Width of the first band of the optical superlattice −0.8 cos 2x + 4 cos 10x

An atom on the infinite line has H = −d²/dx² + V with V = −0.8 cos 2x + 4 cos 10x, of period π, in recoil units. Bound the width of band 1, counting the lowest as 1.

Bounds are rounded outwards (lower ones down, upper ones up). Percentages, and bounds on the width for this V, come from the printed numbers.

V is even, so by Floquet theory gap n lies between the levels aₙ and bₙ that grow out of cos nx and sin nx. Band 1 runs from a₀ to min(a₁, b₁), and bounding all three as below shows that these are a₀ and a₁. Subdividing the period proves V ≥ v = −4.65, against −4.8 from the amplitudes alone.

a₀ is the lowest level among 1, cos 2x, cos 4x, …, where
V × 1 = −0.8 cos 2x + 4 cos 10x
V cos 2x = −0.4 − 0.4 cos 4x + 2 cos 8x + 2 cos 12x
V cos 4x = −0.4 cos 2x + 1.6 cos 6x + 2 cos 14x
V cos 6x = 1.6 cos 4x − 0.4 cos 8x + 2 cos 16x
V cos 8x = 2 cos 2x − 0.4 cos 6x − 0.4 cos 10x + 2 cos 18x
Twice the mean of f(H − E)g, for f and g up to cos 8x, is the matrix

  [−2E, −0.8, 0, 0, 0]
  [−0.8, 4 − E, −0.4, 0, 2]
  [0, −0.4, 16 − E, 1.6, 0]
  [0, 0, 1.6, 36 − E, −0.4]
  [0, 2, 0, −0.4, 64 − E]

At E = −0.07 its pivots in Gaussian elimination (exact in sign) are 0.140, −0.501, 16.4, 35.9 and 71.9. As one is negative, min–max gives a₀ < −0.07. On the omitted waves H − E ≥ q² + v − E, where q ≥ 10 is the wave number. So the Schur complement is at least the matrix minus Σ uuᵀ/(q² + v − E), with u each wave's column of couplings. For the lower bound take E = −0.17:

omitted | u | denominator
cos 10x | (4, 0, 0, 0, −0.4) | 100 − 4.65 + 0.17 = 95.52
cos 12x | (0, 2, 0, 0, 0) | 144 − 4.65 + 0.17 = 139.52
cos 14x | (0, 0, 2, 0, 0) | 196 − 4.65 + 0.17 = 191.52
cos 16x | (0, 0, 0, 2, 0) | 256 − 4.65 + 0.17 = 251.52
cos 18x | (0, 0, 0, 0, 2) | 324 − 4.65 + 0.17 = 319.52

The entries that change are
(1, 1): 0.34 − 16/95.52 ≈ 0.172496
(1, 5): 0 + 1.6/95.52 ≈ 0.016750
(2, 2): 4.17 − 4/139.52 ≈ 4.141330
(3, 3): 16.17 − 4/191.52 ≈ 16.149114
(4, 4): 36.17 − 4/251.52 ≈ 36.154097
(5, 5): 64.17 − 0.16/95.52 − 4/319.52 ≈ 64.155806

The pivots become 0.172, 0.431, 15.8, 36.0 and 53.9. As none is negative, a₀ ≥ −0.17.

a₁ is the lowest level among cos x, cos 3x, cos 5x, …, where
V cos x = −0.4 cos x − 0.4 cos 3x + 2 cos 9x + 2 cos 11x
V cos 3x = −0.4 cos x − 0.4 cos 5x + 2 cos 7x + 2 cos 13x
V cos 5x = −0.4 cos 3x + 2 cos 5x − 0.4 cos 7x + 2 cos 15x
V cos 7x = 2 cos 3x − 0.4 cos 5x − 0.4 cos 9x + 2 cos 17x
V cos 9x = 2 cos x − 0.4 cos 7x − 0.4 cos 11x + 2 cos 19x
Up to cos 9x the matrix is

  [0.6 − E, −0.4, 0, 0, 2]
  [−0.4, 9 − E, −0.4, 2, 0]
  [0, −0.4, 27 − E, −0.4, 0]
  [0, 2, −0.4, 49 − E, −0.4]
  [2, 0, 0, −0.4, 81 − E]

At E = 0.54 its pivots are 0.0600, 5.79, 26.4, 47.8 and −17.4. As one is negative, a₁ < 0.54. For the lower bound take E = 0.49:

omitted | u | denominator
cos 11x | (2, 0, 0, 0, −0.4) | 121 − 4.65 − 0.49 = 115.86
cos 13x | (0, 2, 0, 0, 0) | 169 − 4.65 − 0.49 = 163.86
cos 15x | (0, 0, 2, 0, 0) | 225 − 4.65 − 0.49 = 219.86
cos 17x | (0, 0, 0, 2, 0) | 289 − 4.65 − 0.49 = 283.86
cos 19x | (0, 0, 0, 0, 2) | 361 − 4.65 − 0.49 = 355.86

The entries that change are
(1, 1): 0.11 − 4/115.86 ≈ 0.075476
(1, 5): 2 + 0.8/115.86 ≈ 2.006905
(2, 2): 8.51 − 4/163.86 ≈ 8.485589
(3, 3): 26.51 − 4/219.86 ≈ 26.491807
(4, 4): 48.51 − 4/283.86 ≈ 48.495909
(5, 5): 80.51 − 0.16/115.86 − 4/355.86 ≈ 80.497379

The pivots become 0.0755, 6.37, 26.5, 47.9 and 9.05. As none is negative, a₁ ≥ 0.49.

So 0.56 ≤ a₁ − a₀ ≤ 0.71. With other numbers of waves in each sector:

waves | a₀ | a₁ | uncertainty/width | time
1 | [−1.00, 0.01] | [0.47, 0.61] | 175% | 2 ms
2 | [−0.163, −0.078] | [0.493, 0.581] | 26% | 2 ms
3 | [−0.163, −0.078] | [0.493, 0.581] | 26% | 2 ms
4 | [−0.163, −0.078] | [0.493, 0.581] | 26% | 2 ms
5 | [−0.163, −0.079] | [0.496, 0.532] | 18% | 2 ms
6 | [−0.15889, −0.15828] | [0.497657, 0.497730] | 0.10% | 2 ms
7 | [−0.1588678, −0.1588592] | [0.4976587, 0.4976684] | 0.0028% | 2 ms
8 | [−0.1588678, −0.1588595] | [0.4976587, 0.4976684] | 0.0027% | 2 ms
9 | [−0.1588678, −0.1588595] | [0.4976587, 0.4976683] | 0.0027% | 2 ms
10 | [−0.1588678, −0.1588597] | [0.4976588, 0.4976615] | 0.0016% | 2 ms
11 | [−0.15886764, −0.15886759] | [0.49765887, 0.49765888] | 9.1×10⁻⁶% | 2 ms

The width therefore lies in [0.65652646, 0.65652652], about 66% of the free value 1 − 0.

A band's Wannier function is centred on x = 0 if its two edges have the same parity, and on π/2 otherwise (Kohn, Zak). Certified with up to 24 waves, and rounded outwards:

band | bottom | top | centre
1 | a₀ ≥ −0.1589 | a₁ ≤ 0.4977 | 0
2 | b₁ ≥ 1.2955 | b₂ ≤ 3.8914 | 0
3 | a₂ ≥ 3.9704 | b₃ ≤ 8.8840 | π/2

Changing one amplitude:

amplitude of cos 10x | width of band 1
−4 | [0.656, 0.657]
0 | [0.659, 0.660]
2 | [0.658, 0.659]
4 | [0.656, 0.657]
8 | [0.647, 0.648]
12 | [0.632, 0.633]